Raising a lower bound a few operators at a time: 5 electrons in 5 orbitals of NF⁺ at 1.04 Å

NF⁺, with its nuclei 1.04 Å apart along z. We keep 5 electrons in 5 localized ROHF/cc-pVDZ orbitals of the doublet, and freeze the other 10. Filled in the mean field: 1 = sp(N), 2 = σ(N–F). Half filled: 3 = πx*(N–F). Empty: 4 = σ*(N–F), 5 = πy*(N–F).

Let a_p and b_p remove an up and a down electron from orbital p, and E_pq = a_p†a_q + b_p†b_q. Then H = Σ h_pq E_pq + ½ Σ (pq|rs) (E_pq E_rs − δ_qr E_ps) is defined by these rounded integrals, with h_pq = h_qp and (pq|rs) = (qp|rs) = (rs|pq). Any others are set to zero. That can drop small repulsion integrals. With that and the rounding, this H is only a model of the active space. Energies are in millihartree.
h11 = −3670, h22 = −5050, h33 = −3403, h44 = −2854, h55 = −3385, h12 = −180, h14 = −66, h24 = −140
(11|11) = 794, (11|22) = 523, (11|33) = 666, (11|44) = 591, (11|55) = 651, (22|22) = 1115, (22|33) = 648, (22|44) = 884, (22|55) = 657, (33|33) = 703, (33|44) = 652, (33|55) = 631, (44|44) = 798, (44|55) = 654, (55|55) = 685
(12|12) = 11, (13|13) = 112, (14|14) = 57, (15|15) = 107, (23|23) = 24, (24|24) = 197, (25|25) = 25, (34|34) = 44, (35|35) = 31, (45|45) = 45
(11|12) = −2, (11|14) = −74, (11|24) = 104, (22|12) = −20, (22|14) = 90, (22|24) = −114, (33|12) = 10, (33|14) = 7, (33|24) = 65, (44|12) = −12, (44|14) = 41, (44|24) = −36, (55|12) = 8, (55|14) = 11, (55|24) = 48
(12|14) = 10, (12|24) = 31, (13|23) = 24, (13|34) = 33, (14|24) = −29, (15|25) = 21, (15|45) = 31, (23|34) = 20, (25|45) = 14

E₀ is the lowest energy of this finite-basis H for 5 electrons with total spin 1/2. ⟨H⟩ is linear in the moments γ_pq = ⟨E_pq⟩ and Γ(pq|rs) = ⟨E_pq E_rs⟩ − δ_qr γ_ps, the spin-free one- and two-electron reduced density matrices (RDMs). As H is real, we can take the state to be real, with γ_pq = γ_qp and Γ(pq|rs) = Γ(rs|pq) = Γ(qp|sr). Minimizing ⟨H⟩ over all values of the moments that meet a chosen set of necessary conditions is a semidefinite program, and gives a lower bound (the variational 2-RDM method, or bootstrap).

Our operators are the excitations E_pq, the triplet excitations M_pq = √6 b_p†a_q, the singlet pairs S_pq = b_q a_p + b_p a_q, the triplet pairs T_pq = √6 a_q a_p, the hole pairs S† and T†, and c_p = √2 a_p and c†. The square roots only clear fractions. Averaging a state over all directions of its spin leaves γ and Γ unchanged, so we always do so, for trial states too. Then γ and Γ determine the averages of our operators' products. Normal ordering gives
⟨M_pq†M_rs⟩ = 3δ_pr γ_qs − Γ(qp|rs) − 2Γ(qs|rp)
⟨S_pq†S_rs⟩ = Γ(pr|qs) + Γ(ps|qr)
For holes, add 2δ_pq w_rs + 2δ_rs w_pq − δ_ps w_rq − δ_rq w_ps to each Γ(pq|rs), where w = δ − γ.

The N-representability conditions that we impose are:
- Sum rules, two for the number of electrons and one for the total spin: Σ γ_pp = 5, Σ_r Γ(pq|rr) = 4γ_pq and Σ Γ(pq|qp) = −4.
- Box bounds: 0 ≤ γ_pp ≤ 2, 0 ≤ Γ(pp|qq) ≤ 4, and any other γ is within ±1 and Γ within ±2.
- ⟨A†A⟩ ≥ 0 for each single operator A above.
- The square O†O has ⟨O†O⟩ ≥ 0 for every real combination O of the operators in a chosen basis, so that their moment matrix ⟨A†B⟩ is positive semidefinite. It has a block for each type of operator, and the constant 1 counts as type E. Complete blocks give the P (S, T), Q (S†, T†) and G (E, M) conditions.

This H is small enough to diagonalize, so we do that first. To make a trial state, we take the main kets of the exact lowest state, and optimize and round their amplitudes. This trial state, which we don't normalize, gives an upper bound. In its kets, pq creates the singlet pair a_p†b_q† + a_q†b_p†, pp creates a_p†b_p†, and a lone p creates a_p†.
ψ = 100|11 22 3⟩ − 11|22 55 3⟩ − 5|11 44 3⟩ − 2|13 22 4⟩ − 2|22 44 3⟩ − |12 44 3⟩
Its energy is U ≈ −14395.625, and its correlation energy, counted from its first ket, is 24. The orbitals hold 1.97, 1.99, 1.00, 0.01 and 0.02 electrons, each rounded separately. By the gap we mean U minus the lower bound, and by a gain or loss a rise or fall of the lower bound. We also solve with complete blocks beforehand, and use that bound and E₀ to judge our progress and decide when to stop.

We start with these operators in the basis:
Complete blocks: E, S, T, T†
The bound is then −14426.9.

At each step we look for single operators or small groups that would rule out the current minimizer, and shortlist them, mainly by cheap estimates that use ψ. We try each candidate by solving again, and keep the one that raises the bound most per operator. Those that we show or work through are picked afterwards: the winner, and a sample that favours large gains and violations. Choices are made before rounding, and ties or very near ties are broken arbitrarily. Gains, losses and computed bounds follow from the rounded gaps, so a very small gain or loss shows as zero. Moments, matrix entries, weights and other diagnostics are each rounded from unrounded values, so they can disagree in the last digits, or show as zero when small. Numbers are computed in floating point unless they are called proved. Proved bounds are rounded outwards, and the windows between them come from the printed numbers, as do percentages. By the minimizer we mean the optimal moments, taken near their analytic centre if they aren't unique.

The dual solution is a certificate: it writes ⟨H⟩ as the bound plus nonnegative terms, such as weighted squares. A term's slack is its value in ψ, so the slacks add up to the gap and show where the bound, or ψ, falls short. In a tight certificate, an operator's square can therefore have a large weight only if the operator nearly annihilates ψ. A certificate's split into squares isn't unique, so squares that we quote in different places can come from different splits. If a square averages to −v at the minimizer, forcing it up to zero should raise the bound by about kv²/2, where k is its stiffness. A new operator often gains more than that, since it allows other squares too. One extra solve gives the stiffness of every square: 1/k = gᵀ(∇²Φ)⁻¹g, where g is the gradient of that average with respect to the independent moments, and Φ = −μ Σ log det is the interior-point solver's barrier, summed over the blocks and scalar inequalities, at the central path's point with μ = gap/200.

Step 1. The gap is 31.3. We try 22 candidates, and show 10.
The off-diagonal moments that lower the minimizer's energy most, relative to ψ, are Γ(13|13) = −0.23 (0.00 in ψ; coefficient 112 in ⟨H⟩, counting every term with this moment), Γ(15|15) = −0.33 (−0.22 in ψ; coefficient 107 in ⟨H⟩) and Γ(24|24) = −0.15 (−0.10 in ψ; coefficient 197 in ⟨H⟩).
add | lowest eigenvector of the enlarged matrix | eigenvalue −v | eigenvector's square in ψ | k | kv²/2 | gain
M13, M31 | M13 − 0.2 M31 | −0.054 | 0.17 | 150 | 0.2 | 0.2
M14, M21 | 0.7 M14 − 0.7 M21 | −0.023 | 0.0094 | 720 | 0.2 | 0.2
M15, M25, M51 | 0.8 M15 + 0.6 M25 − 0.2 M51 | −0.10 | 0.027 | 160 | 0.8 | 1.0
M21, M22 | 0.9 M21 − 0.4 M22 | −0.0086 | 0.010 | 1500 | 0.1 | 0.1
M22, M44 | 0.9 M44 + 0.4 M22 | −0.0072 | 0.0021 | 14000 | 0.4 | 1.2
M24, M42 | M24 − 0.08 M42 | −0.026 | 0.0053 | 3800 | 1.3 | 2.2
S11†, S33† | 0.8 S11† + 0.6 S33† | −0.29 | 0.034 | 35 | 1.5 | 1.6
S11†, S33†, S55† | 0.9 S11† + 0.5 S33† + 0.1 S55† | −0.35 | 0.007 | 47 | 2.9 | 7.4
S15†, S25† | 0.9 S25† − 0.4 S15† | −0.0090 | 0.0056 | 1800 | 0.1 | 0.2
S22†, S44† | S22† + 0.08 S44† | −0.024 | 0.0031 | 9900 | 2.9 | 1.8
We keep S11†, S33† and S55†. To see why S11† and S55† go together, note that S11†|22 55 3⟩ = S55†|11 22 3⟩. These kets have amplitudes −11 and 100 in ψ, so they cancel in S11† + 0.11 S55†. Its square averages to 0.0018 in ψ, against 0.049 for S11† alone. The new certificate has S55† in the square of S11† + 0.23 S33† + 0.16 S55†, with weight 81, and its cross terms with S55† supply 53 of the coefficient 107 of Γ(15|15) in ⟨H⟩.

Step 2. The gap is 23.92. We try 22 candidates, and show 9.
Slack in each block or other part of the certificate, leaving out any that rounds to zero: single operators 1.9, E 12.3, S 5.4, S† 1.1, T 1.7, T† 1.5.
Terms with most slack, taking at most one from each block: the square of E13 + 0.63 E23 + 0.47 E34 + 0.15 E31 + … with weight 99 has 5; the square of S44 + 0.23 S55 + 0.2 S33 + 0.11 S22 + … with weight 181 has 3.1; the square of S11† + 0.23 S33† + 0.16 S55† with weight 81 has 1.1.
(a) The minimizer has Γ(11|14) = 0.075 (0.02 in ψ; coefficient −148 in ⟨H⟩), γ11 = 1.94 (1.97 in ψ), γ14 = 0.022, γ44 = 0.02, Γ(11|11) = 1.94, Γ(11|44) = 0.02 and Γ(14|41) = 0.01. For O = M11 + M14,
⟨O†O⟩ = [3γ11 − 3Γ(11|11)] + [3γ44 − 2Γ(11|44) − Γ(14|41)] + 2[3γ14 − 3Γ(11|14)] = 0.00 + 0.01 − 0.32 = −0.31, against 0.005 in ψ.
Adding M11 and M14 would give the enlarged matrix the lowest eigenvalue −0.16, whose eigenvector's square has stiffness 390, which suggests a gain of 5.0. They gain 4.67.
(b) The minimizer has Γ(11|14) = 0.08 (0.02 in ψ; coefficient −148 in ⟨H⟩) and Γ(11|11) = 1.94 (1.97 in ψ). For A = S11†, B = S14† and C = S55†,
⟨A†A⟩ = 4 − 4γ11 + 2Γ(11|11) = 0.129
⟨A†B⟩ = −2γ14 + 2Γ(11|14) = 0.106, ⟨B†B⟩ = 2 − γ11 − γ44 + Γ(11|44) + Γ(14|41) = 0.08
⟨A†C⟩ = 2Γ(15|15) = −0.51, ⟨B†C⟩ = 2Γ(15|45) = −0.02, ⟨C†C⟩ = 4 − 4γ55 + 2Γ(55|55) = 3.04
So O = A − 0.8B + 0.2C has ⟨O†O⟩ = −0.065, against 0.050 in ψ.
Adding S14† would give eigenvalue −0.068 and stiffness 2500, so we expect 5.8. It gains 4.40.
(c) The minimizer has Γ(13|23) = −0.07 (0.00 in ψ; coefficient 48 in ⟨H⟩) and Γ(11|22) = 3.86 (3.94 in ψ). For A = S12†, B = S11† and C = S33†,
⟨A†A⟩ = 2 − γ11 − γ22 + Γ(11|22) + Γ(12|21) = 0.02
⟨A†B⟩ = −2γ12 + 2Γ(11|12) = −0.06, ⟨B†B⟩ = 4 − 4γ11 + 2Γ(11|11) = 0.13
⟨A†C⟩ = 2Γ(13|23) = −0.15, ⟨B†C⟩ = 2Γ(13|13) = −0.20, ⟨C†C⟩ = 4 − 4γ33 + 2Γ(33|33) = 0.85
So O = A + 0.6B + 0.3C has ⟨O†O⟩ = −0.091, against 0.017 in ψ.
Adding S12† would give eigenvalue −0.12 and stiffness 330, so we expect 2.4. It gains 2.20.
Gains from other candidates: M11 and M12 → 0.91; M11 and M24 → 0.25; M11 and M41 → 0.35; M15, M25 and M51 → 0.83; S22† → 1.14; S24† → 0.85.
We keep S14†, which puts a singlet pair into sp(N) and σ*(N–F). Since S14† puts an electron into the nearly full sp(N), it nearly annihilates ψ, and its square averages to only 0.024 there. The new certificate has S14† in the square of S11† − 0.38 S14† + 0.21 S33† + 0.14 S55†, with weight 98, and its cross terms with S14† supply all of the coefficient −148 of Γ(11|14) in ⟨H⟩.

Step 3. The gap is 19.52. We try 22 candidates, and show 7.
Off the diagonal, the energy is lowered most by Γ(24|24) = −0.15 (−0.10 in ψ; coefficient 197 in ⟨H⟩), Γ(15|51) = −0.09 (0.00 in ψ; coefficient 107 in ⟨H⟩), Γ(15|15) = −0.26 (−0.22 in ψ; coefficient 107 in ⟨H⟩) and Γ(13|34) = −0.11 (−0.04 in ψ; coefficient 66 in ⟨H⟩).
The minimizer has Γ(44|44) = 0.015 (0.006 in ψ) and Γ(22|44) = 0.016 (0.004 in ψ). For A = M44 and B = M22,
⟨A†A⟩ = 3γ44 − 3Γ(44|44) = 0
⟨A†B⟩ = −Γ(22|44) − 2Γ(24|42) = −0.014, ⟨B†B⟩ = 3γ22 − 3Γ(22|22) = 0.028
So O = A + 0.4B has ⟨O†O⟩ = −0.0067, against 0.0025 in ψ.
Adding M22 and M44 would give eigenvalue −0.0059 and stiffness 12000, so we expect 0.21. They gain 0.83.
Other candidates:
add | eigenvector | −v | in ψ | k | kv²/2 | gain
M11, M12 | 0.9 M11 − 0.4 M12 | −0.032 | 0.015 | 520 | 0.27 | 0.61
M11, M21 | 0.7 M11 − 0.7 M21 | −0.047 | 0.012 | 380 | 0.42 | 0.54
M11, M22 | 0.9 M11 + 0.4 M22 | −0.0087 | 0.0020 | 3500 | 0.13 | 0.28
M24, M42 | M24 − 0.08 M42 | −0.023 | 0.0054 | 3200 | 0.85 | 1.60
S12† | 0.7 S12† + 0.6 S11† + 0.3 S33† + 0.1 S55† + … | −0.092 | 0.0085 | 250 | 1.1 | 1.44
S22† | 0.9 S22† + 0.4 S11† + 0.3 S33† + 0.1 S55† + … | −0.066 | 0.028 | 110 | 0.24 | 1.04
We keep S12†, which puts a singlet pair into sp(N) and σ(N–F). Since S12† puts an electron into the nearly full σ(N–F), it nearly annihilates ψ, and its square averages to only 0.0004 there. The new certificate has S12† in the square of S12† + 0.89 S11† + 0.3 S33† + 0.15 S55† + …, with weight 13, and its cross terms with S12† supply 16 of the coefficient 48 of Γ(13|23) in ⟨H⟩.

Step 4. The gap is 18.08. We try 22 candidates, and show 8.
(a) The minimizer has Γ(23|23) = −0.078 (0.00 in ψ; coefficient 24 in ⟨H⟩), γ22 = 1.991, γ33 = 0.91, Γ(22|22) = 1.982 and Γ(33|33) = 0.01. For O = S22† + 0.4 S33†,
⟨O†O⟩ = [4 − 4γ22 + 2Γ(22|22)] + 0.16[4 − 4γ33 + 2Γ(33|33)] + 1.6Γ(23|23) = 0.000 + 0.061 − 0.125 = −0.064, against 0.010 in ψ.
Adding S22† would give eigenvalue −0.078 and stiffness 130, so we expect 0.40. It gains 1.70.
(b) The minimizer has γ11 = 1.951 (1.974 in ψ) and Γ(11|12) = 0.010 (0.001 in ψ; coefficient −4 in ⟨H⟩). For A = M21, B = M11 and C = M12,
⟨A†A⟩ = 3γ11 − 2Γ(11|22) − Γ(12|21) = 0
⟨A†B⟩ = −3Γ(11|12) = −0.030, ⟨B†B⟩ = 3γ11 − 3Γ(11|11) = 0
⟨A†C⟩ = −3Γ(12|12) = −0.06, ⟨B†C⟩ = 3γ12 − 3Γ(11|12) = −0.02, ⟨C†C⟩ = 3γ22 − 2Γ(11|22) − Γ(12|21) = 0.12
So O = A + 0.8B + 0.5C has ⟨O†O⟩ = −0.094, against 0.026 in ψ.
Adding M11, M12 and M21 would give eigenvalue −0.052 and stiffness 190, so we expect 0.26. They gain 0.67.
(c) The minimizer has γ11 = 1.951 (1.974 in ψ) and Γ(12|21) = −1.940 (−1.969 in ψ; coefficient 11 in ⟨H⟩). For A = M21 and B = M14,
⟨A†A⟩ = 3γ11 − 2Γ(11|22) − Γ(12|21) = 0
⟨A†B⟩ = −3Γ(12|14) = 0.017, ⟨B†B⟩ = 3γ44 − 2Γ(11|44) − Γ(14|41) = 0.016
So O = A − 0.6B has ⟨O†O⟩ = −0.015, against 0.016 in ψ.
Adding M14 and M21 would give eigenvalue −0.010 and stiffness 410, so we expect 0.02. They gain 0.04.
Gains from other candidates: M11 and M22 → 0.12; M12 and M21 → 0.10; M21 and M55 → 0.04; M23 and M32 → 0.08; M24 and M42 → 1.62.
We keep S22†, which puts a singlet pair into σ(N–F).

Step 5. The gap is 16.38. We try 22 candidates.
As a check, we then solve for each operator not yet in block S†, with these gains: S13† → 0.00; S15† → 0.00; S23† → 0.00; S24† → 0.23; S25† → 0.00; S34† → 0.00; S35† → 0.00; S44† → 2.45; S45† → 0.00.
The best of these is also the best of our candidates. We keep S44†, which puts a singlet pair into σ*(N–F). Note that S22†|11 44 3⟩ = S44†|11 22 3⟩. These kets have amplitudes −5 and 100 in ψ, so they cancel in S22† + 0.05 S44†. Its square averages to 0.00012 in ψ, against 0.010 for S22† alone. The new certificate has S44† in the square of S22† + 0.2 S11† + 0.07 S44† + 0.06 S33† + …, with weight 172, and its cross terms with S44† supply 48 of the coefficient 197 of Γ(24|24) in ⟨H⟩.

Step 6. The gap is 13.93. We try 22 candidates, and show 9.
(a) The minimizer has γ11 = 1.955 (1.974 in ψ) and Γ(12|21) = −1.938 (−1.969 in ψ; coefficient 11 in ⟨H⟩). For A = M21 and B = M55,
⟨A†A⟩ = 3γ11 − 2Γ(11|22) − Γ(12|21) = 0
⟨A†B⟩ = −Γ(12|55) − 2Γ(15|52) = −0.027, ⟨B†B⟩ = 3γ55 − 3Γ(55|55) = 0.25
So O = A + 0.1B has ⟨O†O⟩ = −0.0029, against 0.015 in ψ.
Adding M21 and M55 would give eigenvalue −0.0029 and stiffness 7400, so we expect 0.03. They gain 0.09.
(b) The minimizer has γ11 = 1.955 (1.974 in ψ) and Γ(11|12) = 0.013 (0.001 in ψ; coefficient −4 in ⟨H⟩). For A = M11, B = M21 and C = M24,
⟨A†A⟩ = 3γ11 − 3Γ(11|11) = 0
⟨A†B⟩ = −3Γ(11|12) = −0.038, ⟨B†B⟩ = 3γ11 − 2Γ(11|22) − Γ(12|21) = 0
⟨A†C⟩ = −Γ(11|24) − 2Γ(12|41) = 0.02, ⟨B†C⟩ = 3γ14 − Γ(12|24) − 2Γ(14|22) = 0.01, ⟨C†C⟩ = 3γ44 − 2Γ(22|44) − Γ(24|42) = 0.02
So O = A + 0.9B − 0.5C has ⟨O†O⟩ = −0.092, against 0.013 in ψ.
Adding M11, M21 and M24 would give eigenvalue −0.049 and stiffness 1600, so we expect 1.9. They gain 2.33.
Gains from other candidates: M11 and M21 → 1.32; M11 and M22 → 0.64; M11 and M44 → 0.30; M14 and M33 → 0.35; M21 and M24 → 0.19; M21 and M44 → 0.09; S24† → 0.56.
We keep M11, M21 and M24.

Step 7. The gap is 11.60. We try 14 candidates, and show 6.
Terms with most slack: the square of E13 + 0.88 E34 + 0.41 E23 + 0.17 E43 + … with weight 73 has 3.0; the square of T34 + 0.05 T13 + 0.04 T23 with weight 99 has 1.6; the square of S22† + 0.71 S11† + 0.28 S12† + 0.13 S33† + … with weight 142 has 0.9.
Off the diagonal, the energy is lowered most by Γ(24|24) = −0.127 (−0.098 in ψ; coefficient 197 in ⟨H⟩), Γ(13|34) = −0.12 (−0.04 in ψ; coefficient 66 in ⟨H⟩) and Γ(15|51) = −0.05 (0.00 in ψ; coefficient 107 in ⟨H⟩).
The minimizer has Γ(11|14) = 0.032 (0.020 in ψ; coefficient −148 in ⟨H⟩) and Γ(13|34) = −0.12 (−0.04 in ψ; coefficient 66 in ⟨H⟩). For A = M14, B = M11 and C = M33,
⟨A†A⟩ = 3γ44 − 2Γ(11|44) − Γ(14|41) = 0.015
⟨A†B⟩ = 3γ14 − 3Γ(11|14) = −0.019, ⟨B†B⟩ = 3γ11 − 3Γ(11|11) = 0.000
⟨A†C⟩ = −2Γ(13|34) − Γ(14|33) = 0.23, ⟨B†C⟩ = −Γ(11|33) − 2Γ(13|31) = 0.02, ⟨C†C⟩ = 3γ33 − 3Γ(33|33) = 2.85
So O = A + 0.9B − 0.1C has ⟨O†O⟩ = −0.040, against 0.023 in ψ.
Adding M14 and M33 would give eigenvalue −0.033 and stiffness 860, so we expect 0.47. They gain 0.96, and separately they gain 0.33 and 0.10.
Other candidates:
add | eigenvector | −v | in ψ | k | kv²/2 | gain
M12, M14, M33 | 0.7 M14 − 0.5 M21 + 0.4 M11 + 0.3 M24 + … | −0.038 | 0.021 | 760 | 0.55 | 1.37
M14 | 0.7 M11 + 0.6 M14 − 0.5 M21 + 0.1 M24 | −0.017 | 0.0064 | 900 | 0.13 | 0.33
M22 | 0.7 M22 + 0.6 M11 − 0.4 M21 + 0.1 M24 | −0.013 | 0.0031 | 2200 | 0.19 | 0.52
S13†, S34† | S13† + 0.1 S34† | −0.013 | 0.019 | 3700 | 0.31 | 0.37
S24† | 0.7 S24† + 0.7 S11† + 0.2 S12† − 0.1 S22† + … | −0.0081 | 0.0010 | 2300 | 0.08 | 0.04
We keep M22, which flips the spin in σ(N–F). The new certificate has M22 in the square of M22 − 0.34 M21 + 0.17 M11 + 0.09 M24, with weight 133, and its cross terms with M22 supply −271 of the coefficient −360 of γ12 in ⟨H⟩.

Step 8. The gap is 11.08. We try 11 candidates, and show 6.
add | eigenvector | −v | in ψ | k | kv²/2 | gain
M14 | 0.8 M11 + 0.6 M14 − 0.1 M24 + 0.09 M21 + … | −0.014 | 0.0025 | 1500 | 0.15 | 0.35
M14, M33 | 0.8 M14 + 0.6 M11 + 0.2 M24 − 0.1 M22 + … | −0.025 | 0.013 | 1300 | 0.41 | 0.85
M41 | 0.9 M11 + 0.4 M21 + 0.1 M22 + 0.015 M41 + … | −0.0012 | 0.0027 | 32000 | 0.02 | 0.09
M44 | 0.8 M44 + 0.5 M11 − 0.3 M21 + 0.2 M22 + … | −0.0080 | 0.0044 | 1800 | 0.06 | 0.35
M55 | 0.7 M11 + 0.6 M21 − 0.3 M24 + 0.1 M55 + … | −0.0018 | 0.0050 | 12000 | 0.02 | 0.09
S13†, S34† | S13† + 0.1 S34† | −0.016 | 0.019 | 3900 | 0.50 | 0.32
We keep M14 and M33.

Step 9. The gap is 10.23. We try 10 candidates, and show 7.
Slack by part: single operators 0.5, E 4.4, M 2.2, S 1.0, S† 0.7, T 0.7, T† 0.7.
add | eigenvector | −v | in ψ | k | kv²/2 | gain
M12 | 0.7 M21 − 0.5 M14 − 0.4 M24 + 0.3 M12 + … | −0.0059 | 0.021 | 11000 | 0.19 | 0.35
M12, M42, M55 | 0.7 M24 + 0.5 M14 − 0.4 M21 − 0.3 M55 + … | −0.028 | 0.017 | 1200 | 0.47 | 1.45
M42 | 0.9 M24 + 0.3 M14 − 0.2 M11 − 0.05 M42 + … | −0.0092 | 0.014 | 9500 | 0.40 | 0.57
M44 | 0.7 M44 − 0.4 M21 − 0.4 M11 − 0.3 M14 + … | −0.0052 | 0.0060 | 14000 | 0.19 | 0.62
M55 | 0.7 M14 + 0.6 M24 − 0.3 M21 − 0.3 M55 + … | −0.019 | 0.018 | 1800 | 0.32 | 0.52
S13†, S34† | S13† + 0.09 S34† | −0.0077 | 0.015 | 4700 | 0.14 | 0.13
S15†, S25† | 0.8 S25† − 0.6 S15† | −0.010 | 0.0053 | 1600 | 0.08 | 0.08
We keep M44, which flips the spin in σ*(N–F). The new certificate has M44 in the square of M44 + 0.39 M22 − 0.26 M21 − 0.04 M11 + …, with weight 197, and its cross terms with M44 supply 29 of the coefficient 57 of Γ(14|41) in ⟨H⟩.

Step 10. The gap is 9.61. We try 6 candidates, and show 5.
(a) The minimizer has Γ(25|54) = −0.033 (0.000 in ψ; coefficient 28 in ⟨H⟩) and Γ(15|54) = −0.026 (0.000 in ψ; coefficient 62 in ⟨H⟩). For A = M14, B = M24, C = M55 and D = M33,
⟨A†A⟩ = 3γ44 − 2Γ(11|44) − Γ(14|41) = 0.021
⟨A†B⟩ = −2Γ(12|44) − Γ(14|42) = 0.001, ⟨B†B⟩ = 3γ44 − 2Γ(22|44) − Γ(24|42) = 0.025
⟨A†C⟩ = −Γ(14|55) − 2Γ(15|54) = 0.060, ⟨B†C⟩ = −Γ(24|55) − 2Γ(25|54) = 0.063, ⟨C†C⟩ = 3γ55 − 3Γ(55|55) = 0.30
⟨A†D⟩ = −2Γ(13|34) − Γ(14|33) = 0.18, ⟨B†D⟩ = −2Γ(23|34) − Γ(24|33) = 0.16, ⟨C†D⟩ = −Γ(33|55) − 2Γ(35|53) = 0.03, ⟨D†D⟩ = 3γ33 − 3Γ(33|33) = 2.71
So O = A + 0.9B − 0.3C − 0.1D has ⟨O†O⟩ = −0.036, against 0.027 in ψ.
Adding M55 would give eigenvalue −0.025 and stiffness 1600, so we expect 0.50. It gains 0.69.
(b) The minimizer has γ55 = 0.13 (0.02 in ψ) and Γ(25|52) = −0.12 (−0.02 in ψ; coefficient 25 in ⟨H⟩). For A = S25† and B = S15†,
⟨A†A⟩ = 2 − γ22 − γ55 + Γ(22|55) + Γ(25|52) = 0.004
⟨A†B⟩ = −γ12 + Γ(12|55) + Γ(15|52) = 0.016, ⟨B†B⟩ = 2 − γ11 − γ55 + Γ(11|55) + Γ(15|51) = 0.006
So O = A − 0.9B has ⟨O†O⟩ = −0.020, against 0.0090 in ψ.
Adding S15† and S25† would give eigenvalue −0.011 and stiffness 1600, so we expect 0.10. They gain 0.14, though neither helps alone.
Gains from other candidates: M12 → 0.43; M42 → 0.64; S24† → 0.16.
We keep M55, which flips the spin in πy*(N–F).

With 15 operators added, the bound is −14404.55 and the gap is 8.92. We stop here, because little is left to gain in this way.

To judge what completing one block would gain, we can add up kv²/2 over the negative eigenvectors that it would have at the last minimizer:
block | lowest eigenvalue | Σ kv²/2 | gain
M | −0.010 | 0.28 | 1.04
S† | −0.0036 | 0.11 | 0.18
Completing every block, which gives all of P, Q and G, would leave a gap of 7.78. Adding the T1 and T2 conditions as well, ⟨O†O + OO†⟩ ≥ 0 for every cubic O, would leave 0.990.

To see which of the first 9 choices still matter, we take each out of the final basis in turn:
operators | gain when added | loss if removed now
S11†, S33†, S55† | 7.4 | 18.33
S14† | 4.40 | 0.04
S12† | 1.44 | 3.65
S22† | 1.70 | 5.30
S44† | 2.45 | 2.52
M11, M21, M24 | 2.33 | 3.60
M22 | 0.52 | 0.38
M14, M33 | 0.85 | 1.72
M44 | 0.62 | 0.79

The sum-of-squares certificate for the conditions that we chose, rounded to rational numbers and verified in exact arithmetic, proves E₀ ≥ −14404.55. These are some of its main squares:
weight | operator | slack
613 | E24 − 0.36 E22 − 0.24 E44 + 0.61 + … | 0.7
278 | S44 − 0.31 S14 − 0.16 S24 + 0.06 S22 + … | 0.4
208 | S22† − 0.16 S12† + 0.09 S11† + 0.06 S44† + … | 0.4
182 | M44 + 0.51 M22 − 0.34 M14 − 0.27 M24 + … | 1.4
165 | S11† + 0.44 S12† + 0.15 S33† + 0.12 S55† + … | 0.2
91 | E15 + 0.37 E25 + 0.3 E54 + 0.16 E45 + … | 0.2
The sum E22 + E44 counts the electrons in σ(N–F) and σ*(N–F) together, and that number fluctuates much less than its parts: its variance is 0.0026 in ψ, against 0.010 for E22 alone.

With the trial state, we have proved −14404.55 ≤ E₀ ≤ −14395.62, a window of 8.93, or 37% of ψ's correlation energy. Our earlier diagonalization gave E₀ ≈ −14396.50, so the lower bound is off by 8.05 and the upper by 0.88.